Is the CCSD density matrix that of any state? HBeNH₂ with N–H2 at 1.7 Å, (8e, 9o)

The model geometry is planar C2v, with these bond lengths in Å: Be–N 1.51; Be–H1 1.34; N–H2, N–H3 1.01. Angles: N–Be–H1 180°, H2–N–Be 125°. From there N–H2 is set to 1.7 Å, the pieces moving rigidly. H is the Coulomb Hamiltonian of 8 electrons in the 9 natural orbitals of a ¹A′ CASSCF/cc-pVDZ solution, with 3 inner orbitals (3 a′) kept full. This finite model is defined by its integrals in double precision, and its lower bounds say nothing about the continuum.

Orbitals (Cs labels; main atomic weights; outer means beyond the valence shells):
1 (a′): σ(Be–N, N–H3); N 2s 74%, H3 1s 12%
2 (a′): σ(N–H3); N 2p 68%, H3 1s 26%
3 (a″): N 2pπ
4 (a′): σ(N–H2); N 2p 52%, H2 1s 44%
5 (a′): σ*(N–H2); H2 1s 55%, N 2p 39%
6 (a″): partly outer N p
7 (a′): σ*(N–H3); H3 1s 50%, N 2p 28%
8 (a′): σ*(Be–N); Be 2p 30%, Be 2s 28%, N 2s 12%, non-valence 15%
9 (a′): partly outer

The determinant Φ with occupations |222200000⟩ lies at −70.7133 hartree. E is H's lowest singlet eigenvalue, in millihartree (mEh) from there, and −E will be called the correlation energy. Which positivity conditions do the CCSD moments break, and does that take the CCSD energy below E?

Energy bounds are rounded outwards (lower ones down, upper ones up), and the Hartree–Fock, MP2, CCSD and CCSD(T) energies towards E. The bounds' gaps, and the percentages that follow, come from the printed numbers.

⟨H⟩ is linear in the one- and two-electron density matrices (the moments), so its minimum under conditions that every state obeys is a lower bound, here certified in interval arithmetic. The minimizing moments are called the optimum. With annihilators a, occupations n = a†a and their total N, ⟨B†B⟩ ≥ 0 for any linear combination B of monomials aa (D), a†a† (Q) or a†a (G). For aaa (T1) or a†aa (T2), the three-electron terms cancel in ⟨B†B + BB†⟩ ≥ 0. The moments are spin-invariant, and obey the sum rules ⟨X(N − 8)⟩ = ⟨XS_z⟩ = 0 for X = 1 or a†a.

Full CI (2,744 ¹A′ functions) gives a state Ψ with the leading weights |222200000⟩ 0.892, |222020000⟩ 0.063, |220202000⟩ 0.0055, |202200200⟩ 0.0044, |211201100⟩ 0.0041, |121201010⟩ 0.0040. Ψ proves E ≤ −154.103 and is numerically exact, so a lower bound's gap to that is its own slack. MP2, CCSD (iterated from the CISD amplitudes) and CCSD(T) are floating-point values for the same H, on the restricted Hartree–Fock solution that Φ relaxes to. Its HOMO–LUMO gap is 0.51 hartree. In mEh from Φ, it lies at −1.386, MP2 at −133.289, CCSD at −151.149 and CCSD(T) at −153.250.

The CCSD moments are symmetrized matrix elements between its left (Λ) and right states. They obey the sum rules and give its energy, but since the two states differ, squares need not be positive. Like the optima, they are uncertified. In this selection, n with no arrow counts both spins, and S is an orbital's spin.
rounded mean of | Ψ | CCSD | DQG+T1+T2 | DQG
n₁ | 1.982 | 1.983 | 1.982 | 1.974
n₂ | 1.974 | 1.975 | 1.974 | 1.968
n₃ | 1.968 | 1.969 | 1.967 | 1.944
n₄ | 1.853 | 1.864 | 1.853 | 1.847
n₅ | 0.143 | 0.134 | 0.144 | 0.167
n₆ | 0.031 | 0.029 | 0.031 | 0.036
n₇ | 0.024 | 0.023 | 0.024 | 0.028
n₈ | 0.018 | 0.017 | 0.018 | 0.024
n₉ | 0.007 | 0.006 | 0.008 | 0.012
a†₅↑a†₅↓a₄↓a₄↑ | −0.245 | −0.238 | −0.245 | −0.251
a†₆↑a†₆↓a₃↓a₃↑ | −0.079 | −0.078 | −0.079 | −0.080
a†₇↑a†₇↓a₂↓a₂↑ | −0.070 | −0.069 | −0.070 | −0.076
S₃·S₆ | −0.009 | −0.009 | −0.009 | −0.010
S₂·S₇ | −0.007 | −0.006 | −0.006 | −0.006

An eigenvalue is the least value of a condition's mean square over B with coefficients of norm 1. For the CCSD moments:
condition | eigenvalue | its operator B
D | −0.00020 | 0.64 a₆↓a₆↑ − 0.56 a₅↓a₅↑ + 0.26 a₇↓a₇↑ + 0.26 a₈↓a₈↑ − 0.18 a₈↓a₅↑ + …
Q | −0.00012 | 0.80 a†₃↑a†₃↓ − 0.40 a†₄↑a†₄↓ − 0.26 a†₁↑a†₄↓ + 0.26 a†₁↓a†₄↑ + 0.12 a†₁↑a†₁↓ + …
G | −0.00018 | 0.35 a†₁↑a₈↑ + 0.35 a†₁↓a₈↓ + 0.30 a†₄↑a₅↑ + 0.30 a†₄↓a₅↓ + 0.29 a†₂↑a₇↑ + …
T1 | −0.00002 | 0.65 a₉↑a₄↓a₂↑ − 0.43 a₉↑a₄↑a₂↓ + 0.25 a₉↑a₄↓a₁↑ − 0.24 a₉↑a₄↑a₁↓ − 0.21 a₉↓a₄↑a₂↑ + …
T2 | −0.00052 | 0.50 n₅↓a₄↑ + 0.44 n₅↑a₄↑ − 0.31 a†₄↓a₅↓a₅↑ − 0.29 n₄↓a₄↑ + 0.18 n₆↑a₄↑ + …

CCSD violates D, for example on orbitals 1 [σ(Be–N, N–H3)], 3 [N 2pπ] and 6 [partly outer N p]. Take B₁ = a₁↓a₁↑, B₂ = a₃↓a₃↑ and B₃ = a₆↓a₆↑.
rounded mean of | Ψ | CCSD
B₁†B₁ = n₁↑n₁↓ | 0.98431 | 0.98474
B₂†B₂ = n₃↑n₃↓ | 0.97535 | 0.97636
B₃†B₃ = n₆↑n₆↓ | 0.00675 | 0.00639
B₁†B₂ = a†₁↑a†₁↓a₃↓a₃↑ | 0.00232 | 0.00231
B₁†B₃ = a†₁↑a†₁↓a₆↓a₆↑ | −0.01403 | −0.01394
B₂†B₃ = a†₃↑a†₃↓a₆↓a₆↑ | −0.07872 | −0.07823
For B = B₁ + 5B₂ + 60B₃, the last column gives ⟨B†B⟩ = 0.98474 + 25×0.97636 + 3600×0.00639 + 10×0.00231 − 120×0.01394 − 600×0.07823 = −0.18996, against 0.77566 in Ψ.

CCSD violates Q, for example on orbitals 1 [σ(Be–N, N–H3)], 3 [N 2pπ], 6 [partly outer N p] and 8 [σ*(Be–N)]. Take B₁ = a†₆↑a†₈↑ and B₂ = a†₁↑a†₃↑.
rounded mean of | Ψ | CCSD
B₁†B₁ = (1−n₆↑)(1−n₈↑) = 1 − n₆↑ − n₈↑ + n₆↑n₈↑ | 0.976557 | 0.977293
B₂†B₂ = (1−n₁↑)(1−n₃↑) = 1 − n₁↑ − n₃↑ + n₁↑n₃↑ | 0.000547 | 0.000324
B₁†B₂ = a₈↑a₆↑a†₁↑a†₃↑ = a†₁↑a†₃↑a₈↑a₆↑ | 0.018371 | 0.018055
In the last column the cross term's size exceeds the Cauchy–Schwarz limit √(0.977293×0.000324) = 0.017794. For B = B₁ − 49B₂, ⟨B†B⟩ = 0.977293 + 2401×0.000324 − 98×0.018055 = −0.014173, against 0.489546 in Ψ.

The lower bounds L are:
conditions | L | gap over −E | seconds
DQ | −1019.029 | 561% | 1.0
DQG | −174.905 | 13% | 1.5
DQG+T1 | −163.016 | 5.8% | 4.3
DQG+T1+T2 | −154.733 | 0.41% | 34
Each comes with an identity ⟨H⟩ − L = a sum of squares, which holds for any moments that obey the sum rules. Split by condition, the certificates found give, in mEh:
certificate | moments | D | Q | G | T1 | T2 | rounding | ⟨H⟩ − L
DQ | Ψ | 487.966 | 376.958 | – | – | – | 0.002 | 864.926
DQ | CCSD | 491.418 | 376.461 | – | – | – | 0.001 | 867.880
DQG | Ψ | 4.234 | 2.158 | 14.409 | – | – | 0.001 | 20.802
DQG | CCSD | 4.177 | 1.949 | 17.630 | – | – | 0.000 | 23.756
DQG+T1 | Ψ | 0.740 | 0.233 | 2.723 | 5.216 | – | 0.001 | 8.913
DQG+T1 | CCSD | 0.719 | 0.210 | 6.203 | 4.735 | – | 0.000 | 11.867
DQG+T1+T2 | Ψ | 0.006 | 0.009 | 0.186 | 0.000 | 0.428 | 0.001 | 0.630
DQG+T1+T2 | CCSD | 0.013 | 0.003 | 1.479 | 0.000 | 2.089 | 0.000 | 3.584

CCSD is at least 2.954 mEh above E (about 1.9% of −E), although no state has its moments. CCSD(T) is at least 0.853 mEh above E (about 0.55% of −E). MP2 is at least 20.814 mEh above E (about 14% of −E).